A donor in a prolate valley

The masses along x, y and z are 1, 1 and 10. In effective atomic units H = ½p_x² + ½p_y² + 0.05p_z² − 1/r. Enclose E, the lowest level with L_z = m = 2 and odd parity under z → −z, in the 3D continuum.

Bounds are rounded outwards (lower ones down, upper ones up). Gaps and percentages come from the printed numbers.

Lowering every inverse mass to 0.1 leaves a Coulomb level with n = 4, so E ≥ −1/(2·0.1·4²) ≥ −0.31250. The kinetic energy contains 0.05(p_x² + p_y² + p_z²) and 0.45(p_x² + p_y²). Each can take part of the charge, as a Coulomb problem in 3 and 2 dimensions with n ≥ 4 and 5/2. Shares in the ratio 1.6 : 5.625 give E ≥ −1/14.45 ≥ −0.06921. From above, the trial function r³ e^(−λr) with nℓ = 4f has ⟨H⟩ = 0.35λ² − 0.25λ, and λ = 0.36 gives E ≤ −0.04464.

To prove E ≥ ε, show that H − ε has no negative eigenvalue. For a share t of the kinetic energy, write H − ε = [t(p² + λ²)/2 − 1/r] + W. The bracket is diagonal in the Sturmians, which are Coulomb functions with the common exponent λ and ⟨1/r⟩ = 1. Its entries are tλn − 1, with n = radial nodes + ℓ + 1, so only the first few are negative. W is a sum of squares ‖Xψ‖². Projecting each Xψ on a few Sturmians can only lower it, and leaves a finite matrix (Bazley–Fox).

Take t = 0.1, λ = 1.2 and ε = −0.07201, so that W = 0.45(p_x² + p_y²) + 0.00001. Drop the last term, which is positive. Let c₁ to c₉ be ψ's coefficients on (nℓ) = 4f, 5f, 6f, 6h, 7f, 7h, 8f, 8h, 8k. The bracket is nonnegative on all others, and on these it gives
  −0.52c₁² − 0.4c₂² − 0.28c₃² − 0.28c₄² − 0.16c₅² − 0.16c₆² − 0.04c₇² − 0.04c₈² − 0.04c₉².
Projected on n ≤ 7, the term in p_x² + p_y² adds
  1.436(c₁ + 0.3453c₂ − (3/128)c₃ + (21√5/128)c₄ − 0.04992c₅ + 0.1236c₆ − 0.02365c₇ + 0.04500c₈)²
  + 1.582(c₂ + (22√2/75)c₃ − 0.01687c₄ − 0.1446c₅ + 0.3578c₆ − 0.06851c₇ + 0.1303c₈)²
  + 1.584(c₃ − (√5/55)c₄ + (√30/20)c₅ − (√15/220)c₆ − (√330/110)c₇ + 0.3142c₈)²
  + 1.557(c₄ + (7√3/111)c₆ − 0.07038c₈ + 0.5095c₉)²
  + 0.9900(c₅ − (√2/22)c₆ + (2√11/11)c₇ − (√13/22)c₈)²
  + 0.6687(c₆ + (√26/13)c₈ − 0.1296c₉)²
  + 0.5400(c₇)²
  + 0.5400(c₈)²
  + 0.5400(c₉)².
The sum has the diagonal 0.916, 1.35, 1.58, 1.47, 0.985, 0.756, 0.911, 0.823, 0.915. Eliminating c₉ down to c₁ gives the pivots 0.915, 0.815, 0.864, 0.620, 0.626, 0.691, 0.759, 0.409, 0.196. With no negative pivots, E ≥ −0.07201.

Now every square is projected on n ≤ N + 1 and ℓ ≤ max ℓ + 1. The upper bound is Rayleigh–Ritz's on n ≤ N, with its own λ, and both are checked in interval arithmetic.
N | max ℓ | functions | λ | t | lower | upper | gap/binding | seconds, given λ
4 | 3 | 1 | 1.5 | 0.096 | −0.109 | −0.0446 | 1.2 | 0.04
5 | 4 | 2 | 1.3 | 0.097 | −0.082 | −0.0446 | 0.69 | 0.05
6 | 5 | 4 | 1.2 | 0.094 | −0.069 | −0.0509 | 0.33 | 0.05
8 | 7 | 9 | 1 | 0.099 | −0.0590 | −0.0531 | 0.11 | 0.04
10 | 9 | 16 | 0.8 | 0.099 | −0.05519 | −0.05388 | 0.024 | 0.06
13 | 12 | 30 | 0.8 | 0.099 | −0.054265 | −0.054115 | 0.0028 | 0.08
17 | 13 | 54 | 1 | 0.099 | −0.054214 | −0.054181 | 6.1e-4 | 0.08
23 | 15 | 98 | 1 | 0.099 | −0.0542018 | −0.0541950 | 1.3e-4 | 0.1
31 | 18 | 168 | 1 | 0.099 | −0.05419945 | −0.05419803 | 2.6e-5 | 0.1
43 | 22 | 310 | 1 | 0.099 | −0.054198941 | −0.054198873 | 1.3e-6 | 0.3
59 | 27 | 572 | 1 | 0.099 | −0.05419891667 | −0.05419891596 | 1.3e-8 | 0.7
The binding energy obeys 0.05419891596 ≤ −E ≤ 0.05419891667, and relative gaps use its lower end. The earlier lower bounds fall short of the best upper one by 477% (heaviest mass), 28% (split charge) and 33% (the worked projection).

At N = 31 and ε = −0.05419945, W = 0.4505(p_x² + p_y²) + 0.0005p_z² + 0.00469945. Without the term in p_x² + p_y², the bound is −0.32; without p_z², the bound is −0.054286.

Keeping only the lowest angular momenta, at N = 31 and the same λ, with t searched afresh:
max ℓ | its weight in ψ at N = 59 (uncertified) | lower | upper
3 | 0.6645 | none found | −0.0446
5 | 0.2497 | none found | −0.0510
7 | 0.0663 | −0.0561 | −0.05322
9 | 0.0154 | −0.05454 | −0.05392
11 | 0.0033 | −0.054266 | −0.054128

The best Ritz function's moments (uncertified), with the first trial's in brackets, are ⟨1/r⟩ ≈ 0.108 (0.0900), ⟨x² + y²⟩ ≈ 111 (116), ⟨z²⟩ ≈ 13.8 (57.9), ⟨p_x² + p_y²⟩ ≈ 0.0912 (0.0864) and ⟨p_z²⟩ ≈ 0.172 (0.0432).

Other levels, bounded the same way:
sector | level | lower | upper | level − E ≥ | ≤
m = 0, even in z | 1 | −0.922393 | −0.922383 | −0.868195 | −0.868184
m = 0, odd in z | 1 | −0.395371 | −0.395356 | −0.341173 | −0.341157
m = 1, even in z | 1 | −0.173774 | −0.173772 | −0.119576 | −0.119573

Varying the mass along z:
mass along z | binding at least | at most
3 | 0.042741 | 0.042746
7 | 0.051023 | 0.051024
10 | 0.054198 | 0.054199
14 | 0.056992 | 0.056993